Glauber dynamics of the three-state Potts model on the martini lattice

Every site of the martini lattice, a honeycomb with every second site replaced by a triangle (each triangle site has 2 triangle bonds and 1 linking bond; each lone site has 3 linking bonds) has a colour a, b or c. A configuration's weight has a factor 4 per triangle bond with equal colours, 6/5 per linking bond with equal colours and 1/2 per a. At rate 1 each site is redrawn given the rest. Bound the generator's least nonzero decay rate Δ, for all large periodic systems whose sides are multiples of 6 cells.

All bounds and ranges are rounded outwards (lower limits down, upper ones up). The percentage width comes from the printed bounds.

Dobrushin's bound. A one-site difference between two coupled copies heals at rate 1. It spreads to a neighbour no faster than its influence, the total variation by which it changes that neighbour's law. So Δ ≥ 1 − Σ influence. Throughout, outside neighbours are treated as independent, even if shared or adjacent, which only adds cases. A site's law, as one neighbour (the partner) changes, with one row for each value of its odds, up to symmetry:
other neighbours | odds a:b:c without the partner | odds if the partner is a, b, c | influence (decimals rounded up)
triangle site, triangle bond:
triangle a, linking a | 12:5:5 | 48:5:5, 12:20:5, 12:5:20 | 540/1073
triangle a, linking b | 10:6:5 | 40:6:5, 10:24:5, 5:3:10 | 350/663
triangle b, linking a | 3:20:5 | 12:20:5, 3:80:5, 3:20:20 | 210/473
triangle b, linking c | 5:40:12 | 5:10:3, 5:160:12, 5:40:48 | 2600/5487
triangle b, linking b | 5:48:10 | 10:24:5, 5:192:10, 5:48:40 | 880/2139
triangle site, linking bond:
triangle aa | 8:1:1 | 48:5:5, 40:6:5, 40:5:6 | 64/1479
triangle ab | 2:4:1 | 12:20:5, 10:24:5, 5:10:3 | 36/481
triangle bc | 1:8:8 | 3:20:20, 5:48:40, 5:40:48 | 8/93
triangle bb | 1:32:2 | 3:80:5, 5:192:10, 5:160:12 | 32/1357
lone site, linking bond:
linking aa | 18:25:25 | 108:125:125, 18:30:25, 18:25:30 | 5/73
linking ab | 3:6:5 | 18:30:25, 15:36:25, 1:2:2 | 7/95
linking bc | 5:12:12 | 1:2:2, 25:72:60, 25:60:72 | 12/157
linking bb | 25:72:50 | 15:36:25, 125:432:250, 25:72:60 | 0.0768
With the largest influences rounded up, weighting triangle and lone sites 4:1 multiplies each term by the neighbour's weight over the site's, and 1 − max(2·350/663 + (1/4)·0.0768, 12·8/93) is about −0.075, so it fails.

Pairs. Minus the generator is a sum H of projectors hₓ = 1 − (conditional average over site x), which commute unless adjacent, so H² ≥ H + Σ{h,h′} over bonds. Also {h,h′} ≥ −c(th + h′/t) for any t > 0, with c the two sites' maximal correlation given the rest. The largest distinct values:
bond | their odds without each other | joint weights | c²
triangle | 12:5:5, 12:5:5 | [[576,60,60], [60,100,25], [60,25,100]] | 0.2533
triangle | 12:5:5, 10:6:5 | [[480,72,60], [50,120,25], [50,30,100]] | 0.2611
triangle | 10:6:5, 10:6:5 | [[200,30,25], [30,72,15], [25,15,50]] | 0.2715
triangle | 10:6:5, 10:5:6 | [[400,50,60], [60,120,36], [50,25,120]] | 0.2672
linking | 1:8:8, 18:25:25 | [[108,125,125], [720,1200,1000], [720,1000,1200]] | 40/6789
linking | 1:8:8, 3:6:5 | [[18,30,25], [120,288,200], [120,240,240]] | 0.00623
linking | 1:8:8, 25:72:50 | [[75,180,125], [500,1728,1000], [500,1440,1200]] | 0.00642
linking | 1:8:8, 5:12:12 | [[15,30,30], [100,288,240], [100,240,288]] | 32/4867
So c ≤ 0.5211 on triangle bonds and 0.0811 on linking bonds. Then weighting triangle and lone sites 4:1 multiplies each term by the neighbour's weight over the site's, and 1 − max(2·0.5211 + (1/4)·0.0811, 12·0.0811) is about −0.062, so it fails.

The coefficient of h may depend on the other sites, which h leaves alone. An exact check shows {h,h′} + ah + a′h′ ≥ 0 with these a, listed by the site's odds without its partner, for partner a, b, c:
triangle site, triangle bond: 12:5:5 → 0.438, 0.593, 0.593; 10:6:5 → 0.449, 0.657, 0.551; 10:5:6 → 0.449, 0.551, 0.657; 3:20:5 → 0.299, 0.446, 0.434; 5:48:10 → 0.205, 0.416, 0.405; 5:40:12 → 0.352, 0.465, 0.475; 5:12:40 → 0.352, 0.475, 0.465; 5:10:48 → 0.205, 0.405, 0.416; 3:5:20 → 0.299, 0.434, 0.446
lone site, linking bond: 18:25:25 → 0.3, 0.291, 0.291; 3:6:5 → 0.304, 0.257, 0.308; 3:5:6 → 0.304, 0.308, 0.257; 25:72:50 → 0.386, 0.3, 0.287; 5:12:12 → 0.285, 0.307, 0.307; 25:50:72 → 0.386, 0.287, 0.3
triangle site, linking bond: 8:1:1 → 0.024, 0.003, 0.003; 2:4:1 → 0.009, 0.038, −0.003; 2:1:4 → 0.009, −0.003, 0.038; 1:32:2 → 0.007, 0.068, −0.03; 1:8:8 → 0.031, 0.02, 0.02; 1:2:32 → 0.007, −0.03, 0.068
Over its bonds, a site's a add up, for example, to 2·0.449 + 0.003 = 0.901 amid triangle aa, linking c (triangle); 0.434 + 0.434 + 0.031 = 0.899 amid triangle bc, linking a (triangle); 2·0.416 + 0.068 = 0.9 amid triangle bb, linking b (triangle); 0.405 + 0.475 + 0.02 = 0.9 amid triangle bc, linking b (triangle); 2·0.465 − 0.03 = 0.9 amid triangle bb, linking c (triangle); 0.475 + 0.405 + 0.02 = 0.9 amid triangle bc, linking c (triangle); 2·0.465 − 0.03 = 0.9 amid triangle cc, linking b (triangle); 2·0.416 + 0.068 = 0.9 amid triangle cc, linking c (triangle). The largest possible sum is 0.901, so Δ ≥ 0.099.

Clusters. A semidefinite program shares the products in H² among the bonds and the connected sets of k sites, so that each set's Σb{h,h′} + Σah is ≥ 0 for every boundary. Then Δ ≥ 1 − Σa, summed over the sets that contain a site.
k | shapes | boundary cases | Δ ≥ (each a constant) | Δ ≥ (each a depends on the neighbours) | unknowns in the latter | seconds
2 | 2 | 81 | fails (≈ −0.061) | 0.101 | 63 | 0.1
3 | 3 | 316 | 0.124 | 0.133 | 195 | 5
Without the positive products of non-neighbours, k = 3 gives 0.131.

Upper bound. Δ ≤ ⟨H²⟩/⟨H⟩ for any test function. Take Σεₓuₓ, with u = 0, 1, −1 on a, b, c and ε of one sign, of size 4:1 on triangle and lone sites. With dₓ = hₓuₓ, the ratio is 1 + 2Σ_bonds Re(ε*ε′)⟨dd′⟩/Σ_sites |ε|²⟨d²⟩. Each average lies between its extremes over all boundary conditions of a surrounding patch:
patch | ⟨d²⟩ triangle | ⟨d²⟩ lone | ⟨dd′⟩ triangle | ⟨dd′⟩ linking | Δ ≤
6 sites (0.03 s) | 0.322 to 0.324 | 0.76 to 0.828 | −0.1385 to −0.1376 | −0.0246 to −0.0225 | 0.161
10 sites (0.07 s) | 0.3226 to 0.323 | 0.813 to 0.817 | −0.1382 to −0.138 | −0.0243 to −0.0234 | 0.154
12 sites (0.3 s) | 0.3227 to 0.3229 | 0.813 to 0.817 | −0.13813 to −0.13802 | −0.02422 to −0.02414 | 0.153
Per cell, the last is 1 + (−96·0.13802 − 24·0.02414)/(48·0.3229 + 0.817). So 0.133 ≤ Δ ≤ 0.153, a width of 13% of the upper bound.